Lehmann's bounds on three ¹A₁ levels of BHe₂⁷⁺ (isosceles triangle with apex angle 150°, R = 0.8 bohr)

Two electrons move in the continuum around fixed nuclei: He(1) and He(2) are each a distance R from B, at an angle of 150°, where R = 0.8. In atomic units Ĥ = h₁ + h₂ + 1/r₁₂, with h = −∇²/2 − 2/r_He(1) − 5/r_B − 2/r_He(2). Energies omit the nuclear repulsion, 2·10/0.8 + 4/1.5455 ≈ 27.588. The point group is C2v, with He(1) at (0, 0.77, −0.12), B at (0, 0, 0.09) and He(2) at (0, −0.77, −0.12). In the sector ¹A₁ (totally symmetric), the levels are E₀ ≤ E₁ ≤ …, with each multiplet counted once. Enclose the lowest few together.

Energy bounds are rounded outwards (lower ones and ρ down, upper ones up), and certified gaps are rounded up. Heights above E₀ and their percentages come from the printed bounds.

The states of h below −1.96 are counted by the eigenvalues above 1 of its Birman–Schwinger kernel. Expanding that in 1950 Sturmians, with a bound on the rest, shows that eigenvalue number 31 is at most 0.958, so there are only 30: 13×a₁ + 7×b₂ + 7×b₁ + 3×a₂. Gaussian orbitals |i⟩ approximate those, and 2×b₂ + 6×a₁ + 3×b₁ + a₂ more allow for correlation. Bounds on their residuals prove h ≥ Σ eᵢ|i⟩⟨i| − 1.96(1 − P), where P projects on all 42. These are the main ones used below, with their radius about the centre of charge, their mean inverse distance from each kind of centre (which shows where they sit) and their e:

orbital | √⟨r²⟩ | ⟨1/r_He(1)⟩ | ⟨1/r_B⟩ | e
1a₁ | 0.357 | 1.27 | 4.98 | −17.530
2a₁ | 0.915 | 1.53 | 1.65 | −8.002
3a₁ | 0.95 | 1.01 | 1.50 | −6.780
4a₁ | 1.2 | 1.06 | 1.03 | −4.968
5a₁ | 1.5 | 0.72 | 0.84 | −3.893
6a₁ | 1.8 | 0.69 | 0.83 | −3.750
7a₁ | 2.0 | 0.60 | 0.78 | −3.451

Without repulsion a configuration has its bare energy, the sum of its e. A state with an electron outside P is only known to lie above −17.530 − 1.96 = −19.490, a ceiling on every bound from these orbitals. Bazley's projection restores part of the repulsion: by Cauchy–Schwarz, 1/r₁₂ is at least the operator that is (Q r₁₂ Q)⁻¹ on a set Q of configurations and 0 elsewhere, so that replacement lowers every level.

Alone in Q, a configuration is lifted by 1/⟨r₁₂⟩, which is less than its true ⟨1/r₁₂⟩, while the others stay at their bare energies. The lowest few are:

sector | configuration | bare | ⟨r₁₂⟩ | bare + 1/⟨r₁₂⟩ | ⟨1/r₁₂⟩
¹A₁ | (1a₁)² | −17.530 − 17.530 = −35.060 | 0.4394 | −32.78 | 3.11
¹A₁ | 1a₁ 2a₁ | −17.530 − 8.002 = −25.532 | 0.9089 | −24.43 | 1.55
¹A₁ | 1a₁ 3a₁ | −17.530 − 6.780 = −24.310 | 0.8790 | −23.17 | 1.52
¹A₁ | 1a₁ 4a₁ | −17.530 − 4.968 = −22.498 | 1.189 | −21.66 | 1.02
¹A₁ | 1a₁ 5a₁ | −17.530 − 3.893 = −21.423 | 1.445 | −20.73 | 0.844
¹A₁ | 1a₁ 6a₁ | −17.530 − 3.750 = −21.280 | 1.747 | −20.71 | 0.799
¹A₁ | 1a₁ 7a₁ | −17.530 − 3.451 = −20.981 | 1.858 | −20.44 | 0.767

That projection supplies a ρ ≤ Eₙ. Take the lowest n Ritz functions ψ of K correlated Gaussians, with upper bounds λ and residuals r = (Ĥ − λ)ψ. If their matrix of (Ĥ − x)(Ĥ − ρ) has k negative eigenvalues, then at least k levels lie between x and ρ, so Eₙ₋ₖ > x. That is Lehmann's bound. Even with half its kinetic energy, h is certified to stay above −32. So with T the electrons' kinetic energy and any s > 0, Ĥ + c ≥ (T + s)/2 for c = 64 + s/2. Dividing the product by Ĥ + c gives a weighted bound, in which (ρ + c)μ takes the place of ‖r‖² when x is near λ, for a certified μ ≥ 2⟨r|(T + s)⁻¹|r⟩. For comparison, "one by one" estimates the gap from applying that to single functions from the top down, each taking as its ρ the better of the result for the level above and Bazley's bound on it.

¹A₁ has 19·20/2 (a₁⊗a₁) + 9·10/2 (b₂⊗b₂) + 10·11/2 (b₁⊗b₁) + 4·5/2 (a₂⊗a₂) = 300 configurations. With Q made from the lowest orbitals:

orbitals | size of Q | E₀ ≥ | E₁ ≥ | E₂ ≥ | E₃ ≥
1 | 1 | −32.785 | −25.532 | −24.310 | −22.498
2 | 2 | −32.776 | −25.532 | −24.310 | −22.498
3 | 4 | −32.692 | −24.353 | −24.310 | −22.498
4 | 5 | −32.687 | −24.351 | −24.310 | −22.498
6 | 12 | −32.659 | −24.346 | −23.145 | −21.645
9 | 18 | −32.655 | −24.345 | −23.141 | −21.645
13 | 34 | −32.636 | −24.298 | −23.131 | −21.642
30 | 153 | −32.610 | −24.279 | −23.065 | −21.613
36 | 211 | −32.575 | −24.269 | −23.040 | −21.576
42 | 300 | −32.359 | −24.130 | −22.945 | −21.561

Take n = 3, ρ = −21.561, s = 20 and c = 74. In brackets is each Ritz value's gap to its weighted lower bound, with both rounded outwards:

K | λ₀ | λ₁ | λ₂ | seconds
12 | −32.013 (15.470) | −23.846 (9.050) | −22.396 (7.414) | 1
24 | −32.073 (0.246) | −23.978 (3.300) | −22.817 (3.403) | 1.9
48 | −32.091 (0.054) | −24.027 (0.418) | −22.876 (0.861) | 4.5
96 | −32.0948 (0.0055) | −24.035 (0.048) | −22.886 (0.112) | 12
192 | −32.09519 (0.00074) | −24.0363 (0.0076) | −22.887 (0.020) | 43
384 | −32.095240 (0.000092) | −24.0364 (0.0013) | −22.8880 (0.0035) | 170

At K = 384, the certified gaps compare with the estimates from the matrix's diagonal alone:

level | ‖r‖²/(ρ − λ) | unweighted gap | μ(ρ + c)/(ρ − λ) | weighted gap | one by one
E₀ | 4.44/10.534240 ≈ 0.42 | 0.43 | 1.82×10⁻⁵·52.439/10.534240 ≈ 9.1×10⁻⁵ | 0.000092 | 0.00011
E₁ | 4.14/2.4754 ≈ 1.7 | 2.1 | 5.61×10⁻⁵·52.439/2.4754 ≈ 0.0012 | 0.0013 | 0.0025
E₂ | 4.24/1.3270 ≈ 3.2 | 2.9 | 8.58×10⁻⁵·52.439/1.3270 ≈ 0.0034 | 0.0035 | 0.0034

level | leading configurations (uncertified) | best enclosure | height above E₀
E₀ | (1a₁)² 98% | [−32.095332, −32.095240] | —
E₁ | 1a₁ 2a₁ 97% | [−24.0377, −24.0364] | [8.057540, 8.058932] (±0.0086%)
E₂ | 1a₁ 3a₁ 97% | [−22.8915, −22.8880] | [9.203740, 9.207332] (±0.020%)